Ising model on the checkerboard lattice, with J₁, J₂, J₄ and J₅′

The infinite checkerboard lattice consists of the integer points (x, y) with x + y odd, with metric R² = x² + y². Only symmetries that also keep the grid of points with x and y both even count. Each site has a spin σ = ±1, and H = Σ J σᵢσⱼ, counting each pair once, with couplings labelled by symmetry class.

class | R² | example | pairs per site
1 | 2 | (1,0) to (0,1) | 2
2 | 4 | (−1,0) to (1,0) | 1
4 | 10 | (3,0) to (0,1) | 4
5′ | 16 | (0,1) to (4,1) | 1

Bound the ground-state energy per site, E₀, for (J₁, J₂, J₄, J₅′) = (−3, 1, 1, 1), (12, −5, −8, −9), (8, 5, 2, 8), (6, 5, −3, −5), (10, 7, −2, −8), (−3, 2, 2, −2), (−4, 2, −1, 1) and (3, 2, −3, −2).

With spatial averages C = ⟨σᵢσⱼ⟩, the energy per site is E = 2J₁C₁ + J₂C₂ + 4J₄C₄ + J₅′C₅′. An inequality that holds in every state of a small cluster can be averaged over all the cluster's symmetry images. That makes it a linear constraint on these moments in any configuration, periodic or not. Below, a, b, c, … are the values on a cluster's sites, in order, and brackets give the classes of their pairs. Each step adds a constraint that the last optimum violates, and minimizes E again. The steps were picked from a wider search, with the final certificate known.

For (−3, 1, 1, 1), E = −6C₁ + C₂ + 4C₄ + C₅′. Term by term, E ≥ −12 at the moments (C₁, C₂, C₄, C₅′) = (1, −1, −1, −1).
On the right triangle a (−1,0), b (1,0), c (0,1) [ac, bc in class 1; ab in 2], ⟨(a+b−c)²⟩ = 3 − 4C₁ + 2C₂ ≥ 1, as the sum is odd, so L₁ = 1 − 2C₁ + C₂ ≥ 0. It was −2 at the last optimum; now linear programming gives E ≥ −10 at (1, 1, −1, −1).
On the triangle a (1,0), b (3,0), c (0,1) [ac in 1; ab in 2; bc in 4], (b+c−a)² ≥ 1 gives L₂ = 1 − C₁ − C₂ + C₄ ≥ 0. It was −2; now E ≥ −22/3 at (1/3, −1/3, −1, −1).
On (0,−1), (3,0), (0,1) [ac in 2; ab, bc in 4], (a+b+c)² ≥ 1 gives L₃ = 1 + C₂ + 2C₄ ≥ 0. It was −4/3; now E ≥ −6 at (1/2, 0, −1/2, −1).
The certificate is E + 6 = 2L₁ + 2L₂ + L₃ + (1 + C₅′), in which no term is negative. From above, a search of periodic cells suggests σ = −1 only where x − y ≡ 1, 3 mod 8 (8-site cell). Per cell 4 of 16, 4 of 8, 24 of 32 and 8 of 8 pairs are antiparallel, which matches the optimum, so E₀ = −6.
Relative to the ordering energy (a uniformly random configuration’s energy minus this one’s), 6, the gap went 100%, 67%, 22%, 0, and dropping one constraint reopens it to 44% (L₁), 67% (L₂) or 22% (L₃). For general couplings the multipliers are (J₂ − 3J₁ − 2J₄)/4 on L₁, (2J₄ − J₁ − J₂)/2 on L₂, (J₁ + J₂ + 6J₄)/4 on L₃ and J₅′ on (1 + C₅′). Varying J₄ alone, the proof holds for 1/3 ≤ J₄ ≤ 5.

For (12, −5, −8, −9), E = 24C₁ − 5C₂ − 32C₄ − 9C₅′. With L₁ to L₃, E ≥ −70 at (−1, 1, 1, 1).
On (1,0), (0,1), (4,1) [ab in 1; ac in 4; bc in 5′], (a+b−c)² ≥ 1 gives L₄ = 1 + C₁ − C₄ − C₅′ ≥ 0. It was −2; now E ≥ −52 at (−1, 1, 1, −1).
On the sites of L₂, (a−b+c)² ≥ 1 gives L₅ = 1 + C₁ − C₂ − C₄ ≥ 0. It was −2; now E ≥ −42 at (−1, −1, 1, −1).
On the sites of L₃, (a−b+c)² ≥ 1 gives L₆ = 1 + C₂ − 2C₄ ≥ 0. It was −2; now E ≥ −30 at (−1, −1/3, 1/3, −1/3).
On the sites of L₁, (a+b+c)² ≥ 1 gives L₇ = 1 + 2C₁ + C₂ ≥ 0. It was −4/3; now E ≥ −28 at (−1/2, 0, 1/2, 0).
On a (0,−1), b (−1,0), c (−2,1), d (2,1), e (1,2) [ab, bc, de in 1; ac, ad, be in a further class 3, with R² = 8; ae, bd, ce in 4; cd in 5′], ⟨(2a+b+2c−d−2e)²⟩ = 14 + 12C₁ − 18C₄ − 4C₅′, so L₈ = 7 + 6C₁ − 9C₄ − 2C₅′ ≥ 0. It was −1/2; now E ≥ −134/5 at (−1/5, 1/5, 3/5, 1/5).
On (1,0), (4,1), (0,3) [ab, ac in 4; bc in a further class 7′, with R² = 20], (b+c−a)² ≥ 1 gives 1 − 2C₄ + C₇′ ≥ 0. On a (0,−1), b (1,0), c (3,0), d (0,1), e (4,1) [ab, bd, ce in 1; ad, bc in 2; ac, be, cd in 4; de in 5′; ae in 7′], ⟨(a+b−c+d−e)²⟩ = 5 + 6C₁ − 6C₄ − 2C₅′ − 2C₇′ ≥ 1, so 2 + 3C₁ − 3C₄ − C₅′ − C₇′ ≥ 0. Adding these two cancels C₇′ and leaves L₉ = 3 + 3C₁ − 5C₄ − C₅′ ≥ 0. It was −4/5; now E ≥ −118/5 at (−3/5, 1/5, 1/5, 1/5).
On a (1,0), b (−2,1), c (0,1), d (2,1), e (1,2), add these lines, whose means follow the arrows:
  3(ac + ce) + 2(ad + de) → 10C₁
  −3(ab + be) → −6C₄
  −2bd → −2C₅′
  2(ae + cd) − 4bc → 0, in a further class 2′, with R² = 4
Over 2⁵ states the least sum is −6, so L₁₀ = 3 + 5C₁ − 3C₄ − C₅′ ≥ 0. It was −4/5; now E ≥ −70/3 at (−1/3, 1/3, 1/3, 1/3).
The certificate is E + 70/3 = (13/3)L₄ + 5L₅ + (13/3)L₉ + (1/3)L₁₀. Take σ = −1 only where y ≡ 0 mod 3 (6-site cell). Per cell 8 of 12, 2 of 6, 8 of 24 and 2 of 6 pairs are antiparallel, which matches the optimum, so E₀ = −70/3.
Relative to the ordering energy, 70/3, the gap went 200%, 123%, 80%, 29%, 20%, 15%, 1.1%, 0, and dropping one constraint reopens it to 9.3% (L₄), 14% (L₅), 15% (L₉) or 1.1% (L₁₀). As C₅′ = 1/3 − (4/3)L₄ + (1/6)L₉ + (1/6)L₁₀, any configuration within ε of E₀ has 1/3 − (4/13)ε ≤ C₅′ ≤ 1/3 + (1/2)ε.

For (8, 5, 2, 8), E = 16C₁ + 5C₂ + 8C₄ + 8C₅′. With L₁ to L₁₀, E ≥ −27 at (−1, 1, −1, −1).
On the sites of L₄, (a+b+c)² ≥ 1 gives L₁₁ = 1 + C₁ + C₄ + C₅′ ≥ 0. It was −2; now E ≥ −13 at (0, −1, 0, −1).
The certificate is E + 13 = (1/2)L₃ + (9/2)L₇ + 7L₁₁ + (1 + C₅′). Take σ = −1 only at (−1,−2), (3,−2), (−2,−1), (4,−1), (1,0), (5,0), (0,1), (2,1), (1,2), (5,2), (−2,3), (4,3), (−1,4), (3,4), (0,5), (2,5), with periods (8,0), (0,8) (32-site 4×4 cell). Per cell 32 of 64, 32 of 32, 64 of 128 and 32 of 32 pairs are antiparallel, which matches the optimum, so E₀ = −13.
Relative to the ordering energy, 13, the gap went 108%, 0, and dropping one constraint reopens it to 41% (L₇) or 108% (L₁₁). Dropping just L₃ costs nothing. The simpler choice of σ = −1 only where 3x + y ≡ 1, 3 mod 8 (8-site cell) has moments (−1/2, 0, 1/2, −1), so the certificate's nonzero term is L₃ = 2, and it lies (1/2)·2 = 1 above the lower bound.

For (6, 5, −3, −5), E = 12C₁ + 5C₂ − 12C₄ − 5C₅′. With L₁ to L₁₁, E ≥ −34/3 at (−1/3, −1/3, 1/3, 1/3).
On a (1,−2), b (0,−1), c (4,−1), d (3,0), e (0,1), f (4,1), g (1,2), add:
  ab + cd + df + eg → 4C₁
  cf → C₂
  −(ac + ae + bd + bg + de + fg) → −6C₄
  −(ag + bc + ef) → −3C₅′
Over 2⁷ states the least sum is −4, so L₁₂ = 4 + 4C₁ + C₂ − 6C₄ − 3C₅′ ≥ 0. It was −2/3; now E ≥ −41/4 at (−3/8, −1/4, 3/8, 0).
On a (0,−1), b (−1,0), c (1,0), d (−2,1), e (0,1), f (2,1), g (−1,2), k (1,2), add:
  3(bd + cf + eg + ek) + 2(ab + ac + be + ce + dg + fk) → 24C₁
  2gk → 2C₂
  −3(ag + ak + bf + cd) − 4(dk + fg) → −20C₄
  −6df → −6C₅′
  bg + ck − (de + ef) → 0, in class 2′
  ad + af − (bk + cg) → 0, in class 3
Over 2⁸ states the least sum is −16, so L₁₃ = 8 + 12C₁ + C₂ − 10C₄ − 3C₅′ ≥ 0. It was −1/2; now E ≥ −92/9 at (−1/3, −1/3, 1/3, 1/9).
The certificate is E + 92/9 = (8/9)L₆ + (22/9)L₇ + (29/18)L₁₂ + (1/18)L₁₃. Take σ = −1 only at (2,−1), (4,−1), (1,0), (0,1), (4,1), (1,2), (3,2), (−1,4), (1,4), with periods (6,0), (0,6) (18-site 3×3 cell). Per cell 24 of 36, 12 of 18, 24 of 72 and 8 of 18 pairs are antiparallel, which matches the optimum, so E₀ = −92/9.
Relative to the ordering energy, 92/9, the gap went 11%, 0.27%, 0, and dropping one constraint reopens it to 11% (L₆), 24% (L₇), 9.0% (L₁₂) or 0.27% (L₁₃). For general couplings the multipliers are (3J₂ + 5J₅′ − 3J₁ − 12J₄)/9 on L₆, (3J₁ + 6J₂ + 12J₄ − 2J₅′)/9 on L₇, (3J₂ + 6J₄ − 3J₁ − 10J₅′)/18 on L₁₂ and (3J₁ − 3J₂ − 6J₄ + 4J₅′)/18 on L₁₃. Varying J₅′ alone, the proof holds for −21/4 ≤ J₅′ ≤ −21/10. Below −21/4 the structure is beaten by σ = −1 only where x + y ≡ 1 mod 4 (4-site √2×√2 cell), with moments (0, −1, 0, 1). Above −21/10 it is beaten by σ = −1 only where 3x + y ≡ 1, 3 mod 8 (8-site cell), with moments (−1/2, 0, 1/2, −1).

For (10, 7, −2, −8), E = 20C₁ + 7C₂ − 8C₄ − 8C₅′. With L₁ to L₁₃, E ≥ −15 at (0, −1, 0, 1).
The certificate is E + 15 = 5L₄ + (13/2)L₇ + (1/2)L₁₂ + (3/2)(1 − C₅′). Take σ = −1 only where x + y ≡ 1 mod 4 (4-site √2×√2 cell). Per cell 4 of 8, 4 of 4, 8 of 16 and 0 of 4 pairs are antiparallel, which matches the optimum, so E₀ = −15.
Relative to the ordering energy, 15, dropping one constraint reopens the gap to 11% (L₄) or 34% (L₇). Dropping just L₁₂ costs nothing. The simpler choice of σ = −1 only where x ≡ 0 mod 2 (2-site cell) has moments (−1, 1, −1, 1), so the certificate's nonzero term is L₁₂ = 4, and it lies (1/2)·4 = 2 above the lower bound.

For (−3, 2, 2, −2), E = −6C₁ + 2C₂ + 8C₄ − 2C₅′. With L₁ to L₁₃, E ≥ −9 at (1/2, 0, −1/2, 1).
On the sites of L₄, (a−b+c)² ≥ 1 gives L₁₄ = 1 − C₁ + C₄ − C₅′ ≥ 0. It was −1; now E ≥ −7 at (1/2, 0, −1/2, 0).
On a (1,0), b (−2,1), c (0,1), d (2,1), e (1,2) [ac, ad, ce, de in 1; ae, bc, cd in 2′; ab, be in 4; bd in 5′], ⟨(a+2b−2c−d+2e)²⟩ = 14 − 18C₁ + 12C₄ − 4C₅′, so L₁₅ = 7 − 9C₁ + 6C₄ − 2C₅′ ≥ 0. It was −1/2; now E ≥ −74/11 at (5/11, −1/11, −5/11, 1/11).
On the sites of L₁₂, add:
  −(ab + cd + df + eg) → −4C₁
  cf → C₂
  ac + ae + bd + bg + de + fg → 6C₄
  −(ag + bc + ef) → −3C₅′
Over 2⁷ states the least sum is −4, so L₁₆ = 4 − 4C₁ + C₂ + 6C₄ − 3C₅′ ≥ 0. It was −10/11; now E ≥ −19/3 at (1/2, 0, −1/2, −1/3).
On the sites of L₁₃, add:
  −2(ab + ac + be + ce + dg + fk) − 3(bd + cf + eg + ek) → −24C₁
  2gk → 2C₂
  4(dk + fg) + 3(ag + ak + bf + cd) → 20C₄
  −6df → −6C₅′
  bg + ck − (de + ef) → 0, in class 2′
  ad + af − (bk + cg) → 0, in class 3
Over 2⁸ states the least sum is −16, so L₁₇ = 8 − 12C₁ + C₂ + 10C₄ − 3C₅′ ≥ 0. It was −2; now E ≥ −50/9 at (1/3, −1/3, −1/3, 1/9).
The certificate is E + 50/9 = (1/9)L₁ + (11/9)L₃ + (5/18)L₁₆ + (7/18)L₁₇. Take σ = −1 only at (0,−1), (2,−1), (−1,0), (1,0), (0,1), (4,1), (−1,2), (1,4), with periods (6,0), (0,6) (18-site 3×3 cell). Per cell 12 of 36, 12 of 18, 48 of 72 and 8 of 18 pairs are antiparallel, which matches the optimum, so E₀ = −50/9.
Relative to the ordering energy, 50/9, the gap went 62%, 26%, 21%, 14%, 0, and dropping one constraint reopens it to 2.0% (L₁), 23% (L₃), 2.9% (L₁₆) or 14% (L₁₇). As C₁ = 1/3 − (1/6)L₁ + (1/6)L₃ + (1/12)L₁₆ − (1/12)L₁₇, any configuration within ε of E₀ has 1/3 − (3/2)ε ≤ C₁ ≤ 1/3 + (3/10)ε.

For (−4, 2, −1, 1), E = −8C₁ + 2C₂ − 4C₄ + C₅′. With L₁ to L₁₇, E ≥ −11 at (1, 1, 1, −1).
On the sites of L₄, (b+c−a)² ≥ 1 gives L₁₈ = 1 − C₁ − C₄ + C₅′ ≥ 0. It was −2; now E ≥ −9 at (1, 1, 1, 1).
The certificate is E + 9 = 2L₁ + L₁₈ + 3(1 − C₁) + 3(1 − C₄). Take σ = +1 everywhere. Per cell 0 of 4, 0 of 2, 0 of 8 and 0 of 2 pairs are antiparallel, which matches the optimum, so E₀ = −9.
Relative to the ordering energy, 9, the gap went 22%, 0, and dropping one constraint reopens it to 4.9% (L₁) or 22% (L₁₈). For general couplings the multipliers are J₂ on L₁, J₅′ on L₁₈, −2J₁ − 2J₂ − J₅′ on (1 − C₁) and −4J₄ − J₅′ on (1 − C₄). Varying J₄ alone, the proof holds for J₄ ≤ −1/4.

For (3, 2, −3, −2), E = 6C₁ + 2C₂ − 12C₄ − 2C₅′. With L₁ to L₁₈, E ≥ −122/17 at (−5/17, −3/17, 7/17, 1/17).
On a cluster of 16 sites, optimized weights (not listed), checked on all 2¹⁶ states, give L₁₉ = 8 + 8C₁ + C₂ − 14C₄ − 3C₅′ ≥ 0. It was −8/17; now E ≥ −7 at (−1/2, 0, 1/2, −1).
The certificate is E + 7 = (1/6)L₅ + (3/2)L₆ + (1/8)L₁₃ + (13/24)L₁₉. Take σ = −1 only where 3x + y ≡ 1, 3 mod 8 (8-site cell). Per cell 12 of 16, 4 of 8, 8 of 32 and 8 of 8 pairs are antiparallel, which matches the optimum, so E₀ = −7.
Relative to the ordering energy, 7, the gap went 2.5%, 0, and dropping one constraint reopens it to 18% (L₆) or 2.5% (L₁₉). Dropping just L₅ or L₁₃ costs nothing. As C₁ = −1/2 + (1/4)L₅ + (1/4)L₆ + (3/16)L₁₃ − (3/16)L₁₉, any configuration within ε of E₀ has −1/2 − (9/26)ε ≤ C₁ ≤ −1/2 + (3/2)ε.

The searches whose results were kept took 1 s.